Testing a 2-RDM bound against second-order perturbation theory: one C–H σ bond and two C–N σ bonds of dimethylamine with the three bonds at N each 40° out of plane

Dimethylamine (C₂H₇N, SMILES CNC, with its heavy atoms numbered from the left), with the three bonds at N each 40° out of plane. Bond lengths in Å: C1–N, N–C3 1.45; C1–H5 1.10. We keep 6 electrons in 6 localized RHF/6-31G orbitals, and freeze the other 20. Filled in the mean field: 1 = σ(C1–N), 2 = σ(N–C3), 3 = σ(C1–H5). Empty: 4 = σ*(C1–N), 5 = σ*(N–C3), 6 = σ*(C1–H5).

H = Σ h_pq E_pq + ½ Σ (pq|rs)(E_pq E_rs − δ_qr E_ps), where E_pq = a_p†a_q + b_p†b_q, and a and b annihilate up and down electrons. Our bounds are for this finite model, defined by these rounded integrals, with h_pq = h_qp, (pq|rs) = (qp|rs) = (rs|pq) and all others zero. Repulsion integrals under 12 were replaced by their mean field. All energies are in millihartree.
h11 = −3235, h22 = −3036, h33 = −2729, h44 = −2295, h55 = −2031, h66 = −1834, h12 = −298, h13 = −156, h14 = 59, h15 = −59, h16 = −41, h23 = −58, h24 = 59, h25 = −236, h26 = −6, h34 = −119, h36 = −248, h45 = −7, h46 = −77, h56 = −22
(11|11) = 716, (11|22) = 485, (11|33) = 390, (11|44) = 652, (11|55) = 465, (11|66) = 401, (22|22) = 716, (22|33) = 284, (22|44) = 465, (22|55) = 652, (22|66) = 283, (33|33) = 695, (33|44) = 418, (33|55) = 275, (33|66) = 639, (44|44) = 643, (44|55) = 450, (44|66) = 428, (55|55) = 643, (55|66) = 275, (66|66) = 637
(12|12) = 25, (13|13) = 14, (14|14) = 171, (15|15) = 19, (16|16) = 16, (24|24) = 19, (25|25) = 171, (34|34) = 23, (36|36) = 160, (45|45) = 18, (46|46) = 24
(11|12) = 30, (11|13) = 20, (11|14) = −39, (11|15) = 20, (11|24) = −20, (11|25) = 108, (11|34) = 33, (11|36) = 92, (22|12) = 30, (22|13) = 14, (22|14) = −108, (22|15) = 20, (22|24) = −20, (22|25) = 39, (22|26) = −24, (22|34) = 27, (22|36) = 32, (22|46) = 19, (33|12) = 18, (33|13) = 15, (33|14) = 96, (33|16) = 28, (33|26) = 15, (44|12) = 21, (44|13) = 16, (44|14) = −19, (44|15) = 13, (44|24) = −14, (44|25) = 109, (44|34) = 23, (44|36) = 102, (55|12) = 21, (55|14) = −109, (55|15) = 14, (55|24) = −13, (55|25) = 19, (55|26) = −22, (55|34) = 25, (55|36) = 27, (55|46) = 17, (66|12) = 15, (66|14) = 94, (66|16) = 20, (66|26) = 15, (66|36) = −21
(12|15) = 19, (12|24) = −19, (12|45) = −17, (13|34) = 16, (13|36) = 15, (13|46) = 14, (14|25) = −67, (14|26) = 12, (14|36) = 38, (15|24) = −16, (15|45) = −17, (16|34) = 13, (16|46) = 17, (24|45) = 17, (25|36) = 12, (25|56) = −12, (34|46) = 19

To see why a bound on the energy E of the lowest singlet is loose, we weaken the correlation. Let F = Σ ε_p n_p, where ε is the diagonal of the Fock matrix, and replace H by F + λ(H − F). Does the bound get the energy right to second order in λ, and which conditions make it do so? The variational 2-RDM (two-electron reduced density matrix) lower bound, or bootstrap, is a semidefinite program. Its unknowns are the one- and two-body moments (expectation values), and it minimizes ⟨H⟩ under conditions that the true state meets. The moments that it finds, the minimizer, need not be those of any state. They can be taken real, and averaged over spin rotations. We start with the sum rules ⟨N⟩ = 6, ⟨E_pq N⟩ = 6⟨E_pq⟩ and ⟨S²⟩ = 0, and with ⟨O†O⟩ ≥ 0 for every O that removes two electrons (the P condition), adds two (Q) or moves one (G). At each step we try further conditions, shortlist them by their results, and from that list keep the cheapest that gains at least half as much as the best, as λ → 0 when we aim at weak coupling and otherwise at λ = 1. But if we aim at weak coupling and some get the second order right, we keep the cheapest of those.

For orbital 1, say, α1 = a1†a1, β1 = b1†b1, α1′ = 1 − α1, n1 = E11, m1 = 2 − n1, S1 is its spin, and z1, s1 and d1 project on zero, single and double occupation. A configuration lists the number of electrons in each orbital. The upper bound comes from a trial state, here the lowest singlet eigenvector, at −11369.929. Its main configurations, with their weights rounded down, are 222000 97.1%, 202020 0.81%, 022200 0.80%, 220002 0.77%, 112110 0.26%, 121101 0.09%. Numbers are computed in floating point unless they are called proved. Proved bounds are rounded outwards. Unproved energies and gains can be off by 1 in their last digit, as we round them so that they add up. Working uses the printed numbers, an expectation value given without working uses the unrounded moments, and a 0 may be a small number rounded.

The ε_p = h_pp + Σ_i [2(pp|ii) − (pi|pi)], summed over filled i, are −808, −807, −700, 562, 563 and 636. The mean-field determinant has ⟨H⟩ = −11315.
Second-order perturbation theory lowers the energy by λ² times the sum over excitations of a squared matrix element divided by the rise in F. That is 171²/2740 ≈ 10.67 for 11→44, 171²/2740 ≈ 10.67 for 22→55, 160²/2672 ≈ 9.58 for 33→66, 4(67² − (−67)·(−16) + 16²)/2740 ≈ 5.36 for 12→45, 4(38² − 38·13 + 13²)/2706 ≈ 1.65 for 13→46, 4·12²/2706 ≈ 0.21 for 23→56, 23²/2524 ≈ 0.21 for 33→44, 4·12²/2813 ≈ 0.20 for 12→46 and 0.36 for the rest, which add up to 38.91.

At λ = 1, ½ and ¼, the lowest singlet's energy less the determinant's, divided by λ², is −54.929, −45.274 and −41.815. The gaps that P, Q and G leave, divided by λ², are 3.275, 2.330 and 2.009. Their limit as λ → 0 comes from another semidefinite program, for the first- and second-order changes in the moments, and is 1.750. It isn't zero, so P, Q and G get even the second-order energy wrong.

Step 1. We aim at weak coupling, and look at λ = ¼, with the lowest eigenvector there as the trial state. We show a few of the moments, rounded, in units of 10⁻⁵. We mostly pick ones that differ a lot from the trial state's, or that a test below depends on.
moment | meaning | trial state | minimizer
d4 | σ*(C1–N) doubly occupied | 29 | 32
m2m3 | holes in σ(N–C3) times holes in σ(C1–H5) | 1 | 59
m2n5 | holes in σ(N–C3) times electrons in σ*(N–C3) | 128 | 137
m3n5 | holes in σ(C1–H5) times electrons in σ*(N–C3) | 1 | 59
S2·S4 | spin correlation of σ(N–C3) and σ*(C1–N) | 2 | 6
E41² | a pair from σ(C1–N) to σ*(C1–N) | −3368 | −3489
E51E24 | electrons from σ(C1–N) to σ*(N–C3) and from σ*(C1–N) to σ(N–C3) | 2 | 13
Against the trial state, the minimizer changes the terms of H that move no electrons by +0.131. Among the others, it saves most on moving a pair from σ(C1–N) to σ*(C1–N) (−0.052), then a pair from σ(N–C3) to σ*(N–C3) (−0.046), then a pair from σ(C1–H5) to σ*(C1–H5) (−0.040).
With K = n4 + n5 + n6 electrons excited, ⟨K(K − 1)⟩/⟨K⟩ would be 1 for double excitations alone. It is 1.00 in the trial state and 2.09 in the minimizer, whose excitations come in larger bunches.

To leading order, a double excitation's probability is the square of its amplitude, the moment that moves two electrons from given filled to given empty spin orbitals. So the sum of those squares, divided by half the number of excited electrons, should be at most 1 to that order. It is 0.999 in the trial state and 1.067 in the minimizer, which gets more amplitude than it pays for in excited electrons.

To find the numbered tests, we scan thousands of simple inequalities at the minimizer, and pick a few that it breaks, favouring short ones with a large estimated gain.

Erdahl's T2 condition is ⟨O†O + OO†⟩ ≥ 0 for any sum O of products of a creator followed by two annihilators. The three-body terms cancel. T2′ extends T2 by letting each of its two squares add its own single annihilators, on any of the same orbitals, to O.
(1) This tests the amplitude for moving two electrons from σ(C1–N) and σ*(C1–N) to σ(N–C3) and σ*(N–C3) with the T2′ operators u = E42a5, v = n5a1 and w = m2a1, writing (u,v) for ⟨u†v + vu†⟩.
(u,u) = ⟨n5 + ½ m2n4 − ½ m2n5 − ½ n4n5 − 2 S2·S4⟩ = 75 + ½(51) − ½(137) − ½(51) − 2(6) = −5.5, which is already impossible
(v,v) = ⟨n5 + 2 d5⟩ = 75 + 2(31) = 137
(w,w) = ⟨m2 + 2 z2⟩ = 75 + 2(31) = 137
(u,v) = ⟨−½ E51E24⟩ = −½(13) = −6.5
(u,w) = ⟨½ E51E24⟩ = ½(13) = 6.5
(v,w) = ⟨m2n5⟩ = 137
For O = u + v − w, (O,O) = −5.5 + 137 + 137 + 2(−6.5) − 2(6.5) − 2(137) = −31.5, which is impossible. The trial state gives 2.6.

(2) W = 5 S1·S4 − 3 S2·S4 vanishes unless σ*(C1–N) has an unpaired electron. If only orbital 1 has one too, W ≥ −15/4, and if only 2 has, W ≥ −¾. If both have, W is ½ in the quartet and −4 or 3 in the doublets. So W ≥ −4 s4.
⟨4 s4 + 5 S1·S4 − 3 S2·S4⟩ = 4(16) + 5(−12) − 3(6) = −14, which is impossible. The trial state gives 4.7.

T1 is like T2, but for products of three annihilators. Three sets in braces give the orbitals for each of O's three factors. Doublet or quartet limits O to that spin. We can ask that a few orbitals have a positive reduced density matrix, with only the electron numbers and spins that the other orbitals can complete. Its higher moments are new unknowns, shared with any other condition on those orbitals.
A condition's cost is its number of Lagrange multipliers: one for an equation or inequality, and r(r + 1)/2 for each spin block with r rows, which makes 2034 for P, Q and G.
Several candidates are chosen in advance, with each factor on all the filled or all the empty orbitals. They include two blocks of T2′ that we already expect, together, to get the second order right. To search for good orbitals for another condition, we estimate the gains of many choices at the λ that we look at, solve with up to three of the most promising, and list the best at that λ. Other candidates may just take the orbitals of a numbered test. In all we solve with 20 conditions, and list 13.
condition | cost | gap/λ² at 1 | at ½ | at ¼ | as λ → 0
(1) alone | 1 | 3.100 | 2.121 | 1.861 | 1.677
density matrix of {1,2,4} | 105 | 3.076 | 2.101 | 1.789 | 1.555
density matrix of {3,4,6} | 105 | 2.670 | 1.537 | 1.255 | 1.071
T2 on {1,2,3}†{4,5,6}{4,5,6} | 423 | 3.275 | 2.330 | 2.009 | 1.750
quartet T2 on {1,2,3,4,5}†{1,4,5}{2,4,5} | 465 | 2.145 | 1.407 | 1.209 | 1.072
T2′ on {2,4,5}†{1,2,5}{1,2,5} | 675 | 2.549 | 1.645 | 1.401 | 1.243
T2 on {1,2,4}†{1,5}{2,4,5} | 681 | 2.536 | 1.579 | 1.337 | 1.177
T2′ on {1,2,3}†{4,5,6}{4,5,6} | 825 | 1.726 | 0.564 | 0.239 | 0.014
T2′ on {4,5,6}†{1,2,3}{1,2,3} | 825 | 2.087 | 0.733 | 0.324 | 0.057
T2′ on {1,2,3}†{4,5,6}{4,5,6} plus T2′ on {4,5,6}†{1,2,3}{1,2,3} | 1650 | 1.575 | 0.512 | 0.216 | 0.000
T2 on {1,2,3}†{1,2,3}{4,5,6} | 1863 | 1.528 | 0.510 | 0.301 | 0.224
T2 on {4,5,6}†{1,2,3}{4,5,6} | 1863 | 1.500 | 0.524 | 0.316 | 0.244
doublet T1 | 2485 | 0.541 | 0.142 | 0.091 | 0.085
The cheapest that gets the second order right, to these digits, is T2′ on {1,2,3}†{4,5,6}{4,5,6} plus T2′ on {4,5,6}†{1,2,3}{1,2,3}. We keep T2′ on {1,2,3}†{4,5,6}{4,5,6} plus T2′ on {4,5,6}†{1,2,3}{1,2,3}.

Step 2. We aim at full strength, and look at λ = 1. The unit is now 10⁻⁴.
moment | meaning | trial state | minimizer
d4 | σ*(C1–N) doubly occupied | 86 | 100
m3n5 | holes in σ(C1–H5) times electrons in σ*(N–C3) | 5 | 219
n5n6 | electrons in σ*(N–C3) times electrons in σ*(C1–H5) | 5 | 218
S2·S4 | spin correlation of σ(N–C3) and σ*(C1–N) | 7 | 18
E41E52 | electrons from σ(C1–N) to σ*(C1–N) and from σ(N–C3) to σ*(N–C3) | 929 | 991
Against the trial state, the minimizer changes the terms of H that move no electrons by +3.10. Among the others, it saves most on moving two electrons from σ(C1–N) and σ(N–C3) to σ*(C1–N) and σ*(N–C3) (−0.82), then a pair from σ(N–C3) to σ*(N–C3) (−0.44), then a pair from σ(C1–H5) to σ*(C1–H5) (−0.43).
⟨K(K − 1)⟩/⟨K⟩ is 2.28, against 1.04 in the trial state.

(3) The spin of σ*(C1–N) can't pair fully with σ(C1–N) and σ*(N–C3) at once. They have spin j ≤ 1, and its product with a spin ½ is at least −(j + 1)/2. So S4·(S1 + S5) ≥ −s4.
⟨s4 + S1·S4 + S4·S5⟩ = 26 + (−19) + (−18) = −11, which is impossible. The trial state gives 6.2.

(4) The spin of σ(N–C3) can couple to σ*(C1–N) only while that holds one electron, and S2·S4 is −¾ in a singlet and ¼ in a triplet. So S2·S4 ≤ ¼ s4.
⟨¼ s4 − S2·S4⟩ = ¼(26) − 18 = −11.5, which is impossible. The trial state gives 3.1. Mixing in 11.5/14.6 ≈ 79% of the trial state would repair it, so alone it can close at most that much of the gap.

Braces limit O to some orbitals.
We solve with 10 conditions, and list 6.
condition | cost | gap/λ² at 1 | at ½ | at ¼ | as λ → 0
(4) alone | 1 | 1.542 | 0.505 | 0.214 | 0.000
density matrix of {1,4,5} | 105 | 1.485 | 0.476 | 0.200 | 0.000
density matrices of {1,2,4}, {1,3,5}, {1,3,6} and {2,4,5} | 420 | 1.131 | 0.298 | 0.109 | 0.000
T2′ on {2,4,5,6}†{1,2,5}{1,2,5} | 1159 | 1.223 | 0.366 | 0.149 | 0.000
quartet T2 on {1,2,3,4,6} | 1275 | 0.887 | 0.264 | 0.108 | 0.000
T2 on {4,5,6}†{1,2,3}{4,5,6} | 1863 | 0.917 | 0.229 | 0.085 | 0.000
We keep the density matrices of {1,2,4}, {1,3,5}, {1,3,6} and {2,4,5}.

Step 3. We aim at full strength, and look at λ = 1.
moment | meaning | trial state | minimizer
m2m3 | holes in σ(N–C3) times holes in σ(C1–H5) | 5 | 218
m2n4 | holes in σ(N–C3) times electrons in σ*(C1–N) | 40 | 74
m3n5 | holes in σ(C1–H5) times electrons in σ*(N–C3) | 5 | 220
E12E54 | electrons from σ(N–C3) to σ(C1–N) and from σ*(C1–N) to σ*(N–C3) | 158 | 180
E41E52 | electrons from σ(C1–N) to σ*(C1–N) and from σ(N–C3) to σ*(N–C3) | 929 | 976
Against the trial state, the minimizer changes the terms of H that move no electrons by +2.50. Among the others, it saves most on moving two electrons from σ(C1–N) and σ(N–C3) to σ*(C1–N) and σ*(N–C3) (−0.68), then two electrons from σ(C1–N) and σ(C1–H5) to σ*(C1–N) and σ*(C1–H5) (−0.40), then a pair from σ(C1–H5) to σ*(C1–H5) (−0.32).
⟨K(K − 1)⟩/⟨K⟩ is 1.96, against 1.04 in the trial state.

(5) This tests the amplitude for moving two electrons from σ(N–C3) and σ*(C1–N) to σ(C1–N) and σ*(N–C3) with the T1 operators u = a2a4b5, v = a2b4a5 and w = a1a5b5.
(u,u) = ⟨α2α4β5 + α2′α4′β5′⟩ = ⟨½ m2 − ¼ m2n4 − ¼ m2n5 + ¼ n4n5 + ⅓ S2·S4 − ⅓ S2·S5 − ⅓ S4·S5⟩ = ½(211) − ¼(74) − ¼(388) + ¼(66) + ⅓(4) − ⅓(−15) − ⅓(−8) = 15.5
(v,v) = ⟨α2β4α5 + α2′β4′α5′⟩ = ⟨½ m2 − ¼ m2n4 − ¼ m2n5 + ¼ n4n5 − ⅓ S2·S4 + ⅓ S2·S5 − ⅓ S4·S5⟩ = ½(211) − ¼(74) − ¼(388) + ¼(66) − ⅓(4) + ⅓(−15) − ⅓(−8) ≈ 2.8
(w,w) = ⟨α1α5β5 + α1′α5′β5′⟩ = ⟨½ m1 + d5 − ½ m1n5⟩ = ½(220) + 92 − ½(71) = 166.5
(u,v) = ⟨−a4†b5†b4a5⟩ = ⟨⅔ S4·S5⟩ = ⅔(−8) ≈ −5.3
(u,w) = ⟨a1†a5†a4a2⟩ = ⟨⅙ E12E54 − ⅙ E52E14⟩ = ⅙(180) − ⅙(−172) ≈ 59
(v,w) = ⟨−a1†b5†b4a2⟩ = ⟨−⅓ E12E54 − ⅙ E52E14⟩ = −⅓(180) − ⅙(−172) ≈ −31
For O = 2u − 2v − w, (O,O) = 4(15.5) + 4(2.8) + 166.5 − 8(−5.3) − 4(59) + 4(−31) ≈ −78, which is impossible. The trial state gives 18.7.

We solve with 11 conditions, and list 6.
condition | cost | gap/λ² at 1 | at ½ | at ¼ | as λ → 0
T1 on {5}{1,2}{4,5} | 24 | 1.034 | 0.271 | 0.103 | 0.000
T1 on {1,2,3}{1,2,3}{4,5,6} | 423 | 0.851 | 0.184 | 0.064 | 0.000
T1 on {1,2,4,5,6} | 875 | 0.686 | 0.165 | 0.061 | 0.000
T1 on {4,5,6}{2,4,5,6}{1,2,3,5,6} | 1411 | 0.560 | 0.121 | 0.044 | 0.000
T2 on {1,2,3}†{1,2,3}{4,5,6} | 1863 | 0.778 | 0.181 | 0.065 | 0.000
doublet T2 on {1,2,3,4,5,6}†{1,4}{2,4,5} | 2211 | 0.813 | 0.223 | 0.086 | 0.000
We keep T1 on {1,2,4,5,6}.

Step 4. We aim at full strength, and look at λ = 1.
moment | meaning | trial state | minimizer
d6 | σ*(C1–H5) doubly occupied | 80 | 86
m3n4 | holes in σ(C1–H5) times electrons in σ*(C1–N) | 17 | 47
m3n5 | holes in σ(C1–H5) times electrons in σ*(N–C3) | 5 | 163
n5n6 | electrons in σ*(N–C3) times electrons in σ*(C1–H5) | 5 | 162
E61E43 | electrons from σ(C1–N) to σ*(C1–H5) and from σ(C1–H5) to σ*(C1–N) | −49 | −102
Against the trial state, the minimizer changes the terms of H that move no electrons by +1.65. Among the others, it saves most on moving two electrons from σ(C1–N) and σ(C1–H5) to σ*(C1–N) and σ*(C1–H5) (−0.36), then two electrons from σ(C1–N) and σ(N–C3) to σ*(C1–N) and σ*(N–C3) (−0.35), then a pair from σ(C1–H5) to σ*(C1–H5) (−0.20).
⟨K(K − 1)⟩/⟨K⟩ is 1.72, against 1.04 in the trial state.

(6) This tests the amplitude for moving two electrons from σ(C1–H5) and σ*(C1–N) to σ(C1–N) and σ*(C1–H5) with the T2 operators u = b6†a3a6, v = b4†a4a6 and w = b4†a1a6.
(u,u) = ⟨α3α6β6′ + α3′α6′β6⟩ = ⟨½ n6 − d6 + ⅔ S3·S6⟩ = ½(179) − 86 + ⅔(−3) = 1.5
(v,v) = ⟨α4β4′α6 + α4′β4α6′⟩ = ⟨½ n4 − d4 + ⅔ S4·S6⟩ = ½(219) − 93 + ⅔(−3) = 14.5
(w,w) = ⟨α1β4′α6 + α1′β4α6′⟩ = ⟨½ n6 + ¼ m1n4 − ¼ m1n6 − ¼ n4n6 + ⅓ S1·S4 + ⅓ S1·S6 + ⅓ S4·S6⟩ = ½(179) + ¼(391) − ¼(44) − ¼(43) + ⅓(−18) + ⅓(1) + ⅓(−3) ≈ 159
(u,v) = ⟨−a4†b6†b4a3⟩ = ⟨−⅙ E63n4 − ⅓ E43E64⟩ = −⅙(−5) − ⅓(−19) ≈ 7.2
(u,w) = ⟨−a1†b6†b4a3⟩ = ⟨−⅓ E13E64 − ⅙ E63E14⟩ = −⅓(−117) − ⅙(84) = 25
(v,w) = ⟨−a4†a1β4 + a4†a1α6⟩ = ⟨−½ E41n4 + ⅙ E41n6 − ⅙ E61E46⟩ = −½(−11) + ⅙(6) − ⅙(−8) ≈ 7.8
For O = 11u − 3v − w, (O,O) = 121(1.5) + 9(14.5) + 159 − 66(7.2) − 22(25) + 6(7.8) ≈ −507, which is impossible. The trial state gives 196.

(7) This tests the amplitude for moving two electrons from σ(C1–H5) and σ*(C1–N) to σ(C1–N) and σ*(C1–H5) with the T1 operators u = a3b4a6, v = a1a6b6 and w = a3b3a4.
(u,u) = ⟨α3β4α6 + α3′β4′α6′⟩ = ⟨½ m3 − ¼ m3n4 − ¼ m3n6 + ¼ n4n6 − ⅓ S3·S4 + ⅓ S3·S6 − ⅓ S4·S6⟩ = ½(180) − ¼(47) − ¼(349) + ¼(43) − ⅓(3) + ⅓(−3) − ⅓(−3) = 0.75
(v,v) = ⟨α1α6β6 + α1′α6′β6′⟩ = ⟨½ m1 + d6 − ½ m1n6⟩ = ½(216) + 86 − ½(44) = 172
(w,w) = ⟨α3β3α4 + α3′β3′α4′⟩ = ⟨½ n4 + z3 − ½ m3n4⟩ = ½(219) + 87 − ½(47) = 173
(u,v) = ⟨−a1†b6†b4a3⟩ = ⟨−⅓ E13E64 − ⅙ E63E14⟩ = −⅓(−117) − ⅙(84) = 25
(u,w) = ⟨a6†b4†b3a4⟩ = ⟨⅙ E63n4 + ⅓ E43E64⟩ = ⅙(−5) + ⅓(−19) ≈ −7.2
(v,w) = 0
For O = 17u − 2v + w, (O,O) = 289(0.75) + 4(172) + 173 − 68(25) + 34(−7.2) − 4(0) ≈ −867, which is impossible. The trial state gives 303.

We solve with 9 conditions, and list 6.
condition | cost | gap/λ² at 1 | at ½ | at ¼ | as λ → 0
(6) with any coefficients | 6 | 0.589 | 0.143 | 0.055 | 0.000
T1 on {1,2,3}{4,5,6}{4,5,6} | 423 | 0.531 | 0.120 | 0.045 | 0.000
T1 on {1,2,3}{1,2,3}{4,5,6} | 423 | 0.559 | 0.123 | 0.045 | 0.000
density matrix of {1,3,4,6} | 860 | 0.385 | 0.079 | 0.027 | 0.000
quartet T2 on {1,2,3,4,6} | 1275 | 0.407 | 0.083 | 0.030 | 0.000
all of T1 | 2695 | 0.318 | 0.064 | 0.022 | 0.000
We keep the density matrix of {1,3,4,6}.

At λ = 1 the gap is now 0.385, and the error in the second-order energy has gone from 1.750 to 0.000. Leaving out each addition in turn would lose 0.321, 0.043, 0.394 and 0.301 at λ = 1. For comparison, P, Q and G would leave 0.473 with all of T1 at a cost of 2695, or 0.048 with all of T2′ at a cost of 30201.

For the conditions that we kept, the Lagrange multipliers write H as a constant plus terms with nonnegative expectation values (a sum-of-squares certificate, too long to print). Rounding them and the trial state, checking in exact arithmetic and rounding the result outwards proves −11370.315 ≤ E ≤ −11369.928.
Evaluating the certificate in the trial state shows where the remaining gap is, rounded so as to add up: 0.004 in P, 0.010 in Q, 0.169 in G, 0.027 in T2′ on {1,2,3}†{4,5,6}{4,5,6} plus T2′ on {4,5,6}†{1,2,3}{1,2,3}, 0.026 in the density matrices of {1,2,4}, {1,3,5}, {1,3,6} and {2,4,5}, 0.120 in T1 on {1,2,4,5,6} and 0.029 in the density matrix of {1,3,4,6}.